Choosing moments to bound the energy of a C₉H₉ radical with one square in the Pariser–Parr–Pople model

The molecule is C₉H₉, with the SMILES [CH2]C(=C)C1=CC(C=C)=C1. Its nine carbons, numbered in that order, have one π orbital each, and the nine bonds are 1–2–3, 4–5–6–7–8, 2–4, 4–9 and 6–9. The Hamiltonian is H = −t Σ hᵢⱼ + U Σ nᵢ↑nᵢ↓ + Σ Vᵢⱼ(nᵢ − 1)(nⱼ − 1), where hᵢⱼ = Σσ (c†ᵢσ cⱼσ + h.c.) hops along a bond. Here t = 2.4 eV and U = 11.26 eV. The geometry is idealized as flat, with bonds of 1.4 Å, regular rings, radial bonds from the rings and 120° angles in the chains; 1–2–4–5 and 9–6–7–8 are trans. The last sum has each pair of atoms once. At r Å apart, Vᵢⱼ is Ohno's form U/√(1 + (Ur/14.4)²) rounded to 0.01 eV, which at the shortest distances gives 7.59 eV at 1.40 Å, 6.11 eV at 1.98 Å and 5.25 eV at 2.425 Å.

E₀ is the lowest energy of this finite lattice model with nine π electrons. Which of 11 families of constraints raise a lower bound on it most?

Bounds are rounded outwards (lower ones down, upper ones up), and in the table of candidates, shares between 1.5% and 2% are rounded down. Unless stated otherwise, gaps and percentages come from the printed numbers.

The Hückel levels are ±5.584, ±3.859, ±2.400 and 0 (three times) eV, so nine free electrons leave an open shell, with three in the three orbitals at 0 eV, at a total of −23.69 eV. With the interaction, the best determinant found gives E₀ ≤ −16.326 eV, and a Lanczos vector of spin 1/2 over 15,876 determinants gives E₀ ≤ −17.133 eV. Their difference, 0.807 eV, serves as the correlation energy.

A ground state chosen with total Sᶻ = ½ makes the matrix ⟨A†B⟩ positive semidefinite for A, B in any list of operators, and has ⟨A†(Σnᵢ − 9)⟩ = ⟨A†(Sᶻ − ½)⟩ = 0, so the least ⟨H⟩ under these conditions is a lower bound. The first list has 1, cᵢσ, nᵢ, nᵢ↑nᵢ↓, cᵢ↑cᵢ↓, the spins Sᵢ and their adjoints. Averaging over particle–hole conjugation leaves 306 unknown moments, and the bound is −23.688 eV, which up to rounding is no better than dropping the interaction. No state has the optimal moments found. They make atom 2 empty, single and double with probabilities p₀ = 0.000, p₁ = 1.000 and p₂ = 0.000, for which Cauchy–Schwarz limits √(⟨h₁₂⟩² + ⟨h₂₃⟩² + ⟨h₂₄⟩²) to √(8p₁)(√p₀ + √p₂) = 0.00, yet they have √(1.265² + 1.265² + 0.839²) = 1.98.

At atom 2 the equations of motion are
  [c₂↑, H] = −2.4c₁↑ − 2.4c₃↑ − 2.4c₄↑ + 11.26n₂↓c₂↑ + φc₂↑,
  [n₂↓c₂↑, H] = 11.26n₂↓c₂↑ + φn₂↓c₂↑ − 2.4(n₂↓c₁↑ − S⁻₂c₁↓ + c†₁↓c₂↑c₂↓) − 2.4(n₂↓c₃↑ − S⁻₂c₃↓ + c†₃↓c₂↑c₂↓) − 2.4(n₂↓c₄↑ − S⁻₂c₄↓ + c†₄↓c₂↑c₂↓),
where φ = 7.59(n₁ − 1) + 7.59(n₃ − 1) + 7.59(n₄ − 1) + 4.99(n₅ − 1) + … is the potential of the other atoms.
They suggest some of these 11 candidates, each taken together with adjoints, spin-rotated images and i ↔ j:
- Hubbard operators: nᵢ↓cᵢ↑ on the 9 atoms
- bond hops: c†ᵢσ cⱼσ′ on the 9 bonds
- spin-dressed electrons: Sᶻᵢcⱼ↑ + S⁻ᵢcⱼ↓ on the 9 bonds
- charge-dressed electrons: nᵢcⱼ↑ on the 9 bonds
- pair-dressed holes: c†ⱼ↓cᵢ↑cᵢ↓ on the 9 bonds
- electron triples: cᵢ↑cᵢ↓cⱼ↑ on the 9 bonds
- exchange operators: Sᵢ·Sⱼ on the 9 bonds
- distant charge dressings: nᵢcₖ↑ on the 10 pairs i, k two bonds apart
- distant pair dressings: c†ₖ↓cᵢ↑cᵢ↓ on the 10 pairs i, k two bonds apart
- two-site density matrices: ρ ⪰ 0 on the 9 bonds
- three-site density matrices: ρ ⪰ 0 on the 12 connected triples

Each round tries every candidate left. The table gives the share of the remaining gap that it closes, and the best is kept. A row ends when its family is kept. We stop after six rounds. Figures for sets whose bounds aren't printed use unrounded values.

candidate | round 1 | round 2 | round 3 | round 4 | round 5 | round 6
Hubbard operators | 48% | 20% | 16% | 9% | 24%
bond hops | 67%
spin-dressed electrons | 0% | 38%
charge-dressed electrons | 41% | 6% | 30% | 16%
pair-dressed holes | 27% | 6% | 24% | 11% | 8% | 7%
electron triples | 0% | 9% | 16% | 2% | 1.9% | 0.1%
exchange operators | 0% | <0.1% | 0.2% | <0.1% | 0.1% | <0.1%
distant charge dressings | 1% | 1% | 1.6% | 7% | 6% | 28%
distant pair dressings | 1% | 0% | 0% | 4% | 3% | 17%
two-site density matrices | 24% | 0.2% | 15% | 0% | 0% | 0%
three-site density matrices | 53% | 29% | 54%

round | added | moments | largest block | seconds for the kept set | E₀ ≥ | gap/correlation energy
1 | bond hops | 765 | 36 | 0.7 | −19.301 | 269%
2 | spin-dressed electrons | 996 | 36 | 1.1 | −18.475 | 166%
3 | three-site density matrices | 1866 | 36 | 6.6 | −17.751 | 77%
4 | charge-dressed electrons | 2230 | 45 | 9.5 | −17.654 | 65%
5 | Hubbard operators | 2437 | 54 | 12 | −17.529 | 49%
6 | distant charge dressings | 3225 | 74 | 22 | −17.418 | 35%

The spin-dressed electrons work together with the bond hops: they raise the bound by under 0.001 eV in round 1, but by 0.826 eV in round 2. Once the bond hops are in, the gain from three-site density matrices falls from 3.449 eV to 0.621 eV. Leaving one family out of the final set multiplies its gap by 1.53 (bond hops), 2.2 (spin-dressed electrons), 1.48 (three-site density matrices), 1.34 (charge-dressed electrons), 1.72 (Hubbard operators) and 1.39 (distant charge dressings).

Here are some uncertified moments of the optima found, beside the trial state's. Some spin correlations are left out.

moment | round 1 | round 2 | round 6 | trial state
⟨n₁↑n₁↓⟩ | 0.094 | 0.101 | 0.103 | 0.104
⟨n₂↑n₂↓⟩ | 0.173 | 0.208 | 0.200 | 0.201
⟨n₃↑n₃↓⟩ | 0.094 | 0.102 | 0.102 | 0.104
⟨n₄↑n₄↓⟩ | 0.117 | 0.160 | 0.166 | 0.161
⟨n₅↑n₅↓⟩ | 0.080 | 0.118 | 0.128 | 0.122
⟨h₁₂⟩ | 1.205 | 1.190 | 1.181 | 1.201
⟨h₂₃⟩ | 1.205 | 1.190 | 1.180 | 1.201
⟨h₂₄⟩ | 0.872 | 0.863 | 0.829 | 0.768
⟨h₄₅⟩ | 0.999 | 0.972 | 0.906 | 0.911
⟨h₄₉⟩ | 1.003 | 0.979 | 0.953 | 0.938
⟨S₁·S₂⟩ | – | −0.227 | −0.241 | −0.248
⟨S₂·S₃⟩ | – | −0.227 | −0.241 | −0.248
⟨S₂·S₄⟩ | – | −0.102 | −0.121 | −0.106
⟨S₄·S₅⟩ | – | −0.139 | −0.252 | −0.265

The mean occupations per one-electron orbital, each rounded on its own, are:

level | round 1 | round 2 | round 6 | trial state
−5.584 | 1.991 | 1.989 | 1.970 | 1.966
−3.859 | 1.984 | 1.969 | 1.948 | 1.938
−2.400 | 1.987 | 1.952 | 1.893 | 1.890
0.000 | 1.000 | 1.000 | 1.000 | 1.000
2.400 | 0.013 | 0.048 | 0.107 | 0.110
3.859 | 0.017 | 0.031 | 0.053 | 0.062
5.584 | 0.009 | 0.011 | 0.030 | 0.034

With the multipliers checked in interval arithmetic, the families kept give −17.418 ≤ E₀ ≤ −17.133 eV. For the plain Hubbard model on the same graph, in units of t, here is the bracket with the first list and Hubbard operators, and the share of it that one more family closes.

model | Hubbard, U = 1t | Hubbard, U = 2t | Hubbard, U = 4t
E₀ ≤ | −8.140 | −6.739 | −4.777
E₀ ≥ | −8.478 | −7.320 | −5.600
bond hops | 1% | 2% | 4%
spin-dressed electrons | 69% | 66% | 63%
charge-dressed electrons | 8% | 10% | 13%
pair-dressed holes | 6% | 5% | 5%
electron triples | 0% | 0% | 0%
exchange operators | 0% | 0% | 0%
distant charge dressings | 24% | 17% | 9%
distant pair dressings | 18% | 11% | 4%
two-site density matrices | 0% | 0% | 0%
three-site density matrices | 40% | 40% | 41%